Weighted Anderson clusters for a spin-(1, ½, 1, ½) Heisenberg strip with four sites and three triangles per cell

Each cell n ∈ ℤ has spins aₙ, bₙ, cₙ and dₙ of lengths 1, ½, 1 and ½ (ħ = 1), and

H = Σₙ [aₙ·bₙ + aₙ·cₙ + aₙ·dₙ + bₙ·cₙ + cₙ·dₙ + cₙ·aₙ₊₁ + dₙ·aₙ₊₁].

Bound the ground-state energy per cell, e, by sharing each coupling among its copies in a finite cluster, equally and then optimally.

Gaps come from the printed, rounded bounds.

If the translates of K add up to H, then e is at least K's lowest level. All bounds are verified and rounded outwards. On the consecutive sites a₁, b₁, c₁, d₁, a₂ (written a₁…a₂), equal shares give

K = a₁·b₁ + a₁·c₁ + a₁·d₁ + b₁·c₁ + c₁·d₁ + c₁·a₂ + d₁·a₂.

For total spin 0, with a₁ + b₁ and a₁ + b₁ + c₁ of lengths (½, ½), (3/2, ½), (½, 3/2) or (3/2, 3/2), the matrix is [[−37/9, −√2/9, −4√2/9, −√10/9], [−√2/9, −20/9, 1/9, −2√5/9], [−4√2/9, 1/9, −55/18, √5/9], [−√10/9, −2√5/9, √5/9, −29/18]]. The sectors of K begin at −4.430 for total spin 0 (4 multiplets), −4.118 for 1 (9), −2.5 for 2 (8), 0.5 for 3 (4) and 4.5 for 4 (1). The lowest is a root of 4λ³ + 32λ² + 75λ + 52. So e ≥ −4.430.

On c₁…d₂, equal shares give

K = a₂·b₂ + a₂·c₂ + a₂·d₂ + b₂·c₂ + (1/2) (c₁·d₁ + c₂·d₂) + c₁·a₂ + d₁·a₂.

The sectors of K begin at −3.890 for total spin ½ (13 multiplets), −(29 + √17)/8 ≈ −4.1404 for 3/2 (17), −3.5 for 5/2 (12), 0 for 7/2 (5) and 4.5 for 9/2 (1). So e ≥ −4.141.

The lowest multiplet has ⟨c₁·d₁⟩ = 0.50 and ⟨c₂·d₂⟩ = 0.05. To first order, moving part of a positive coupling to a copy with a higher mean raises the level. Optimizing and rounding gives

K = a₂·b₂ + a₂·c₂ + a₂·d₂ + b₂·c₂ + (2/3) c₁·d₁ + (1/3) c₂·d₂ + c₁·a₂ + d₁·a₂.

The sectors of K begin at −(21 + 2√3)/6 ≈ −4.0774 for total spin ½, −(21 + 2√3)/6 ≈ −4.0774 for 3/2, −3.5 for 5/2, 0 for 7/2 and 4.5 for 9/2. So e ≥ −4.078.

Matrix-product states of bond dimension χ give e ≤ −3.383 (χ = 2), −3.716 (χ = 4), −3.784 (χ = 8), −3.825 (χ = 16) and −3.827 (χ = 32 to 48). For 10 of the 20 clusters tried, picked by their results, the table has the lower bound with equal shares, that level's total spin, and the bound with optimized shares. A gap is the distance to −3.827 as a fraction of |e| ≈ 3.827.

cluster | spins | states | equal shares | total spin | gap | optimized | gap | time
a₁…a₂ | 5 | 108 | −4.430 | 0 | 16% | −4.430 | 16% | 0.02 s
c₁…d₂ | 6 | 216 | −4.141 | 3/2 | 8.2% | −4.078 | 6.6% | 0.02 s
b₁…d₂ | 7 | 432 | −4.183 | 1 | 9.3% | −4.048 | 5.8% | 0.04 s
d₁…b₃ | 7 | 432 | −4.777 | 0 | 25% | −4.267 | 11% | 0.04 s
a₁…c₂ | 7 | 648 | −4.262 | ½ | 11% | −4.147 | 8.4% | 0.04 s
c₁…a₃ | 7 | 648 | −4.245 | ½ | 11% | −3.998 | 4.5% | 0.07 s
b₁…a₃ | 8 | 1296 | −4.749 | 0 | 24% | −3.998 | 4.5% | 0.1 s
a₁…a₃ | 9 | 3888 | −4.063 | 0 | 6.2% | −3.915 | 2.3% | 0.2 s
c₁…d₃ | 10 | 7776 | −4.006 | 3/2 | 4.7% | −3.904 | 2.0% | 0.5 s
b₁…d₃ | 11 | 15552 | −4.081 | 2 | 6.6% | −3.904 | 2.0% | 2 s

So −3.904 ≤ e ≤ −3.827. The lower bound comes from the row b₁…d₃, whose shares are listed below. Optimized, c₁…a₃ already beats the −4.006 of ten spins with equal shares. The cluster d₁…b₃, which cuts a₁·d₁, c₁·d₁, c₁·a₂ on the left and a₃·c₃, a₃·d₃, b₃·c₃ on the right, leaves an optimized gap of 0.440, which is 2.6 times the 0.171 of c₁…a₃, which cuts a₁·c₁, a₁·d₁, b₁·c₁ on the left and a₃·b₃, a₃·c₃, a₃·d₃ on the right.

On b₁…d₃, the rounded shares below, listed from left to right, prove e ≥ −3.904. At the optimum, some state of the lowest level gives all copies of a term one mean. The means are uncertified.

term | copies' means at equal shares | new shares | common mean at the optimum | trial state
aₙ·bₙ | −0.65, −0.36 | 0.81, 0.19 | 0.087 | 0.075
aₙ·cₙ | −1.21, −0.72 | 0.73, 0.27 | −0.807 | −0.694
aₙ·dₙ | −0.62, −0.36 | 0.6, 0.4 | −0.743 | −0.753
bₙ·cₙ | −0.95, 0.42, −0.50 | 0.02, 0.88, 0.1 | −0.886 | −0.912
cₙ·dₙ | 0.31, 0.50, −0.50 | 0.24, 0.63, 0.13 | 0.174 | 0.150
cₙ·aₙ₊₁ | −1.17, −1.37 | 0.34, 0.66 | −1.196 | −1.195
dₙ·aₙ₊₁ | −0.60, −0.64 | 0.39, 0.61 | −0.532 | −0.498

Periodic rings have the uncertified energies per cell −3.9948 for 2 cells (below [−3.904, −3.827]) and −3.8818 for 3 (inside).

With coupling J on dₙ·aₙ₊₁, the cluster c₁…d₂ has these rounded best shares. The upper bounds use χ ≤ 16.

J | equal-share bound | shares of cₙ·dₙ | e ≥ | e ≤
0.25 | −4.194 | 0.2, 0.8 | −3.958 | −3.688
0.5 | −4.081 | 0.35, 0.65 | −3.944 | −3.681
1.5 | −4.529 | 0.98, 0.02 | −4.408 | −4.148
2 | −4.966 | 1.25, −0.25 | −4.862 | −4.560